He₂³⁺ at a bond length of 15, lowest δu state: from a local energy fitted at a few configurations to a proof

An electron moves around two fixed nuclei on the z axis: A, of charge 2, at z = −7.5, and B, of charge 2, at z = 7.5. Its distances are a from A and b from B. E is the lowest level with angular momentum 2 about the z axis that is odd in z. In atomic units, without the constant Coulomb energy between A and B,
  H = −∇²/2 + V, with V = −2/a − 2/b.
A large variational calculation gives E ≈ −0.351566 (computed), and the continuum for this symmetry starts at 0. The task is to prove a lower bound without a basis set.

Use the prolate spheroidal coordinates λ = (a + b)/15 and μ = (a − b)/15, and let p = λ² − μ², so that λ ≥ 1, −1 ≤ μ ≤ 1 and V = −8λ/(15p). The lowest state is unique and has no nodes beyond those that its symmetry forces, so it is χ times a function of λ and μ that is even in μ, where χ = (x + iy)²z. As ∇²χ = 0, ∇²(χf) = χΔf, where Δf = ∇²f + 2∇χ·∇f/χ. Then
  |∇λ|² = 4(λ² − 1)/(225p), |∇μ|² = 4(1 − μ²)/(225p), ∇λ·∇μ = 0, Δλ = 32λ/(225p) − 8/(225λp), Δμ = 8/(225μp) − 32μ/(225p).

The local energy of φ = χ exp(−S) is
  W = Hφ/φ = V + ΔS/2 − |∇S|²/2.
For any state ψ of this form, integration by parts gives ⟨ψ|H − W|ψ⟩ = ∫|∇ψ − ψ∇φ/φ|²/2 ≥ 0, so E ≥ inf W (Barta's inequality). Here S must be finite inside the region. It may have cusps, but no kink across a surface, which would add a delta function to W. It is easy to choose the coefficients that maximize the lowest W on a sample of configurations, but that proves nothing, since the optimum tends to push W down wherever it is not sampled. So minimize W numerically to find a counterexample, a simple configuration where W is lower, add it to the sample, and optimize again. The coefficients are rounded one at a time, optimizing the rest again. Rounding can lower W a little. The final bound is a round number just below inf W, and its gap to E comes from the printed numbers. Where W can diverge, the constraint is that its leading coefficient is not negative. Limits are for ε → 0⁺.

Take S = αλ + β ln(2 + μ²) + γ/λ, for which
  W = 4γ(λ² − 1)/(225λ³p) + 4γ/(225λ³p) − 4(α + 4γ)/(225λp) + 8(2α − 15)λ/(225p) + 4β(1 − μ²)/(225p(2 + μ²)) + 8β/(225p(2 + μ²)) − 32βμ²/(225p(2 + μ²)) − 8(β² + β)μ²(1 − μ²)/(225p(2 + μ²)²) − 2(α − γ/λ²)²(λ² − 1)/(225p).
The last two terms of S were picked by scanning about 11 simple ones, with constants sized from the variational wave function. That scan already optimized S over all configurations, and proved E ≥ −0.35313 with
  S = 6.085λ − 5.574 ln(2 + μ²) − 0.2/λ.
Here the coefficients are found again from a sample, and the known optimum's gap to E sets how finely to round, and when to stop.

Begin with a sample of typical configurations, drawn at random from the variational wave function and moved to the nearest points of a coarse grid:
  λ = 1.5, μ = 0.5 (7.5 from B): W = −α²/180 + 2αγ/405 − 4β²/6075 − 4γ²/3645 + 32α/675 + 14β/6075 − 4γ/225 − 2/5
  λ = 1.5, μ = 1 (on the axis, 3.8 from B): W ≈ −0.64 + 0.075852α − 0.028444β − 0.028444γ − (0.094281α − 0.041903γ)²
  λ = 2, μ = 0.5 (11 from B): W = −8α²/1125 + 4αγ/1125 − 32β²/91125 − γ²/2250 + 8α/225 + 112β/91125 − 8γ/1125 − 64/225
  λ = 1.25, μ = 1 (on the axis, 1.9 from B): W ≈ −1.18519 + 0.132741α − 0.0632099β − 0.0758519γ − (0.0942809α − 0.0603398γ)²

Round 1. The best coefficients for the sample are about γ = 6.3, β = −7.27 and α = 7.293, and the lowest W in it is then −0.32996. That is above the computed E, so W must be lower somewhere else.
A counterexample is λ = 1, μ = 1 − ε (at B), where
  εW → 2α/75 − 4β/225 − 2γ/75 − 4/15.
With these coefficients that is −0.11, so W → −∞. Add it to the sample.

Round 2. The best coefficients for the sample are about γ = −1.3, β = −6.21 and α = 4.562, and the lowest W in it is then −0.34711. That is above the computed E, so W must be lower somewhere else.
A counterexample is λ = 1, μ = 0.5 (between A and B, 3.8 from B), where
  W ≈ −0.711 + 0.0711α + 0.00615β − 0.0711γ − (0.0419β)².
With these coefficients that is −0.4001. Add it to the sample.

Round 3. The best coefficients for the sample are about γ = −1.9, β = −6.027 and α = 4.59, and the lowest W in it is then −0.35050. That is above the computed E, so W must be lower somewhere else.
A counterexample is λ = 1.2, μ = 0.5 (5.3 from B), where
  W ≈ −0.5378 + 0.05926α + 0.003873β − 0.03735γ − (0.05733α − 0.03981γ)² − (0.03327β)².
With these coefficients that is −0.3732. Add it to the sample.

Round 4. The best coefficients for the sample are about γ = −0.2, β = −5.575 and α = 6.085, and the lowest W in it is then −0.35305.
No configuration is much lower now. With S = 6.085λ − 5.575 ln(2 + μ²) − 0.2/λ, the inequality W ≥ −0.35315, with its denominators cleared, was verified rigorously for all configurations by Bernstein subdivision. That proves E ≥ −0.35315, which leaves a gap of 0.0016 to the computed E. This bound is worse than the −0.35313 that the scan had already proved. Without rounding, the lowest W in the sample could reach −0.35304 (computed). So no coefficients can give more than about that, and the rest of the gap needs more terms.